Rotating before bounding: five Pauli strings on two qubits

Each site has a spin ½ with Pauli matrices X, Y, Z, and a string is a product of these. Enclose the lowest eigenvalue E₀ of
  (a) H = 2Z₁ + 4X₂ + 3X₁X₂ − 2Z₁X₂ − Z₁Z₂
  (b) H = 3Z₁ − X₂ − 3X₁X₂ + 2Z₁X₂ − 3Z₁Z₂
  (c) H = −Z₁ + X₂ − X₁X₂ + Z₁X₂ − Z₁Z₂

Bounds, including intermediate ones, are rounded outwards (lower ones down, upper ones up). Percentages come from the rounded numbers as printed.

(a) A sum Σ aP of mutually anticommuting strings squares to Σ a², so it is at least −√(Σ a²). Splitting the terms into such groups,
  4X₂ − Z₁Z₂ ≥ −√(16 + 1) = −√17
  3X₁X₂ − 2Z₁X₂ ≥ −√(9 + 4) = −√13
  2Z₁ ≥ −2
and E₀ ≥ −2 − √13 − √17 ≥ −9.7287.

A unitary U = exp(iθG/2) keeps the spectrum but changes this bound, so G and θ can be chosen to improve it. A string P that anticommutes with G becomes U†PU = cP + i·sPG, where c = cos θ and s = sin θ. G = Y₁X₂ with c = 0.6, s = −0.8 sends
  2Z₁ → 1.2Z₁ − 1.6X₁X₂, 3X₁X₂ → 1.8X₁X₂ + 2.4Z₁, −2Z₁X₂ → −1.2Z₁X₂ + 1.6X₁
and gives H′ = 3.6Z₁ + 0.2X₁X₂ + 4X₂ − 1.2Z₁X₂ + 1.6X₁ − Z₁Z₂.

Grouping again,
  1.6X₁ + 3.6Z₁ ≥ −3.94
  4X₂ − Z₁Z₂ ≥ −4.124
  0.2X₁X₂ − 1.2Z₁X₂ ≥ −1.217
so E₀ ≥ −9.281.

For an upper bound, use the original H and take the state (unnormalized, with Z = 1 on ↑):
  2|↑↑⟩ − 2|↑↓⟩ + 6|↓↑⟩ − 7|↓↓⟩ on sites 1 and 2, with ⟨Z₁⟩ = −77/93, ⟨X₂⟩ = −92/93, ⟨X₁X₂⟩ = −52/93, ⟨Z₁X₂⟩ = 76/93, ⟨Z₁Z₂⟩ = 13/93
This gives ⟨H⟩ = 2·(−77/93) + 4·(−92/93) + 3·(−52/93) − 2·(76/93) − 13/93 = −281/31 ≤ −9.0645.

Hence −9.281 ≤ E₀ ≤ −9.0645, a gap of 2.4% of the trial energy's depth below the spectrum's mean (at 0). Numerically (uncertified) E₀ ≈ −9.0917, so the lower bound has 87% of the slack.

(b) Grouping the terms,
  3Z₁ − 3X₁X₂ ≥ −√(9 + 9) = −3√2
  2Z₁X₂ − 3Z₁Z₂ ≥ −√(4 + 9) = −√13
  −X₂ ≥ −1
and E₀ ≥ −1 − 3√2 − √13 ≥ −8.8482.

G = Z₁Y₂ with c = 0.96, s = −0.28 sends
  −X₂ → −0.96X₂ − 0.28Z₁Z₂, 2Z₁X₂ → 1.92Z₁X₂ + 0.56Z₂, −3Z₁Z₂ → −2.88Z₁Z₂ + 0.84X₂
and gives H′ = 3Z₁ − 0.12X₂ − 3.16Z₁Z₂ − 3X₁X₂ + 1.92Z₁X₂ + 0.56Z₂.
G = Y₁ with c = 0.6, s = 0.8 sends
  3Z₁ → 1.8Z₁ + 2.4X₁, −3.16Z₁Z₂ → −1.896Z₁Z₂ − 2.528X₁Z₂, −3X₁X₂ → −1.8X₁X₂ + 2.4Z₁X₂, 1.92Z₁X₂ → 1.152Z₁X₂ + 1.536X₁X₂
and gives H″ = 1.8Z₁ + 2.4X₁ − 0.12X₂ − 1.896Z₁Z₂ − 2.528X₁Z₂ − 0.264X₁X₂ + 3.552Z₁X₂ + 0.56Z₂.

Grouping again,
  2.4X₁ + 3.552Z₁X₂ − 1.896Z₁Z₂ ≥ −4.688
  1.8Z₁ − 0.264X₁X₂ − 2.528X₁Z₂ ≥ −3.115
  −0.12X₂ + 0.56Z₂ ≥ −0.573
so E₀ ≥ −8.376.

For an upper bound, use the original H and take the state:
  |↑↑⟩ + |↓↑⟩ + 3|↓↓⟩ on sites 1 and 2, with ⟨Z₁⟩ = −9/11, ⟨X₂⟩ = ⟨X₁X₂⟩ = 6/11, ⟨Z₁X₂⟩ = −6/11, ⟨Z₁Z₂⟩ = 9/11
This gives ⟨H⟩ = 3·(−9/11) − 6/11 − 3·(6/11) + 2·(−6/11) − 3·(9/11) = −90/11 ≤ −8.1818.

Hence −8.376 ≤ E₀ ≤ −8.1818, a gap of 2.4% of the trial energy's depth below the spectrum's mean (at 0). Numerically E₀ ≈ −8.2284, so the lower bound has 76% of the slack.

(c) Grouping the terms,
  X₂ − Z₁Z₂ ≥ −√(1 + 1) = −√2
  −X₁X₂ + Z₁X₂ ≥ −√(1 + 1) = −√2
  −Z₁ ≥ −1
and E₀ ≥ −1 − 2√2 ≥ −3.8285.

G = Y₁ with c = 0.6, s = 0.8 sends
  −Z₁ → −0.6Z₁ − 0.8X₁, −X₁X₂ → −0.6X₁X₂ + 0.8Z₁X₂, Z₁X₂ → 0.6Z₁X₂ + 0.8X₁X₂, −Z₁Z₂ → −0.6Z₁Z₂ − 0.8X₁Z₂
and gives H′ = −0.6Z₁ − 0.8X₁ + X₂ + 0.2X₁X₂ + 1.4Z₁X₂ − 0.6Z₁Z₂ − 0.8X₁Z₂.
G = X₁Y₂ with c = 0.6, s = −0.8 sends
  −0.6Z₁ → −0.36Z₁ − 0.48Y₁Y₂, X₂ → 0.6X₂ + 0.8X₁Z₂, 0.2X₁X₂ → 0.12X₁X₂ + 0.16Z₂, −0.8X₁Z₂ → −0.48X₁Z₂ + 0.64X₂
and gives H″ = −0.36Z₁ − 0.48Y₁Y₂ − 0.8X₁ + 1.24X₂ + 0.32X₁Z₂ + 0.12X₁X₂ + 0.16Z₂ + 1.4Z₁X₂ − 0.6Z₁Z₂.

Grouping again,
  −0.8X₁ + 1.4Z₁X₂ − 0.6Z₁Z₂ ≥ −1.721
  −0.36Z₁ + 0.12X₁X₂ + 0.32X₁Z₂ ≥ −0.497
  1.24X₂ + 0.16Z₂ − 0.48Y₁Y₂ ≥ −1.34
so E₀ ≥ −3.558.

For an upper bound, use the original H and take the state:
  7|↑↑⟩ − 4|↑↓⟩ − |↓↑⟩ + 2|↓↓⟩ on sites 1 and 2, with ⟨Z₁⟩ = 6/7, ⟨X₂⟩ = −6/7, ⟨X₁X₂⟩ = ⟨Z₁Z₂⟩ = 18/35, ⟨Z₁X₂⟩ = −26/35
This gives ⟨H⟩ = −6/7 − 6/7 − 18/35 − 26/35 − 18/35 = −122/35 ≤ −3.4857.

Hence −3.558 ≤ E₀ ≤ −3.4857, a gap of 2.1% of the trial energy's depth below the spectrum's mean (at 0). Numerically E₀ ≈ −3.4940, so the lower bound has 89% of the slack.